Lowest level of an undecomino with free, attractive and hard walls

· · A B ·
C · D E F
G H I · ·
· J K · ·

In the union of these 11 unit squares, a particle has the energy ∫|∇ψ|² + ∮αψ², so that ∂ψ/∂n + αψ = 0 on the boundary. Here α = ∞ (hard, ψ = 0) along the left of CG, the right of B and the top of F; α = −2 along the bottom of G, the left of AD and the top of AB; and α = 0 (free, or Neumann) on every other wall. Bound the lowest eigenvalue λ, in the continuum, and decide its sign. Which shared edges matter most to the lower bound?

Bounds are rounded outwards (lower ones down, upper ones up). Gaps and losses come from the printed numbers.

Along a straight run of squares, the energy per unit probability is at least the lowest level of an interval with the same length and end coefficients.

direction | runs | length | α at the ends | level ≥
along x | AB | 2 | −2, ∞ | −3.9947
along x | C | 1 | 0, ∞ | 2.4674
along x | DEF | 3 | −2, 0 | −4.0001
along x | GHI | 3 | 0, ∞ | 0.2741
along x | JK | 2 | 0, 0 | 0
along y | ADIK | 4 | −2, 0 | −4.0001
along y | BE, CG | 2 | −2, 0 | −4.0054
along y | F | 1 | 0, ∞ | 2.4674
along y | HJ | 2 | 0, 0 | 0

No square's two runs are cheaper than E's, so slicing gives λ ≥ −8.0055.

From above, try a piecewise bilinear ψ with these corner values:

 ·  · 17  2  0  ·
 0  0  2  0  0  0
 0  0  0  0  0  0
 0  0  0  0  ·  ·
 ·  0  0  0  ·  ·

Summed over A to K, ∫|∇ψ|² = (1036 + 16 + 0 + 16 + 0 + 0 + 0 + 0 + 0 + 0 + 0)/6 = 178 and ∫ψ² = (1468 + 16 + 0 + 16 + 0 + 0 + 0 + 0 + 0 + 0 + 0)/36 = 125/3. The integral of ψ² is 662/3 where α = −2. So λ ≤ −158/25 ≤ −6.320.

Hersch's method gives each shared edge its own number p, and adds p∫ψ² over that edge to the energy on one side and −p∫ψ² on the other, which changes nothing in total. Each square then separates into intervals with these Robin coefficients at their ends (α at walls), and λ is at least the lowest square's level. The table gives each interval's two coefficients and its ground state, with rounded constants and coordinates measured within the square, and adds up the exact levels, each rounded down.

square | x ends: ground state | y ends: ground state | level ≥
A | (−2, 2.072): sinh(2.00(1−x) + 2.0) | (2.013, −2): sinh(2.00y + 2.9) | −3.9948 − 3.9991 = −7.9939
B | (−2.072, ∞): sinh(2.00(1−x)) | (1.971, −2): cosh(2.00y + 2.5) | −3.9882 − 4.0022 = −7.9904
C | (∞, 0): sin(πx/2) | (−3.224, 0): cosh(3.23(1−y)) | 2.4674 − 10.4590 = −7.9916
D | (−2, 1.977): cosh(2.00(1−x) + 2.6) | (3.069, −2.013): sinh(2.00y + 0.78) | −4.0018 − 3.9896 = −7.9914
E | (−1.977, 3.224): sinh(1.96(1−x) + 0.70) | (0, −1.971): cosh(2.04y) | −3.8332 − 4.1573 = −7.9905
F | (−3.224, 0): cosh(3.23(1−x)) | (0, ∞): cos(πy/2) | −10.4590 + 2.4674 = −7.9916
G | (∞, −2.089): sinh(2.02x) | (−2, 3.224): sinh(1.98(1−y) + 0.72) | −4.0651 − 3.9282 = −7.9933
H | (2.089, −3.055): cosh(3.06x + 0.84) | (2.726, 0): cos(1.17(1−y)) | −9.3486 + 1.3606 = −7.9880
I | (3.055, 0): cos(1.20(1−x)) | (2.868, −3.069): cosh(3.07y + 1.7) | 1.4334 − 9.4216 = −7.9882
J | (0, −0.384): cosh(0.662x) | (0, −2.726): cosh(2.75y) | −0.4386 − 7.5540 = −7.9926
K | (0.384, 0): cos(0.583(1−x)) | (0, −2.868): cosh(2.89y) | 0.3395 − 8.3286 = −7.9891

Hence λ ≥ −7.9939, set by A. Subdividing tightens this. Each row below uses the optimal p on its grid for the lower bound, and Rayleigh–Ritz with piecewise biquadratic functions for the upper one. The best trial state's kinetic energy is 8.05. Graded parts grow as 1:3:5:… from both ends.

parts per side | numbers p | functions | lower | upper | gap/kinetic energy | time
1 | 12 | 55 | −7.9937 | −7.8695 | 1.5% | 7 ms
2 equal | 68 | 199 | −7.9932 | −7.9824 | 0.13% | 20 ms
4 graded | 312 | 751 | −7.9929 | −7.9907 | 0.027% | 40 ms
8 graded | 1328 | 2911 | −7.99281 | −7.99262 | 0.0024% | 0.1 s
16 graded | 5472 | 11455 | −7.992782 | −7.992761 | 0.00026% | 0.6 s

The attraction pulls λ below zero, which the bilinear trial state is the first to prove.

The undivided squares give −7.994 with optimal p. Here one edge at a time is held at p = 0, a plain Neumann cut, and the others are re-optimized.

edge | size of its best p | λ ≥ | loss
A–B | 2.07 | −8.259 | 0.265
A–D | 2.01 | −8.255 | 0.261
D–I | 3.07 | −8.001 | 0.007
D–E | 1.98 | −7.998 | 0.004
B–E | 1.97 | −7.997 | 0.003
H–I | 3.06 | −7.994 | <0.001
E–F or C–G | 3.22 | −7.994 | <0.001
I–K | 2.87 | −7.994 | <0.001
H–J | 2.73 | −7.994 | <0.001
G–H | 2.09 | −7.994 | <0.001
J–K | 0.38 | −7.994 | <0.001

The largest p, 3.22 at E–F (tied with one other), isn't the most needed: its two squares hold <0.1% of the best trial state, and those of A–B hold 98%.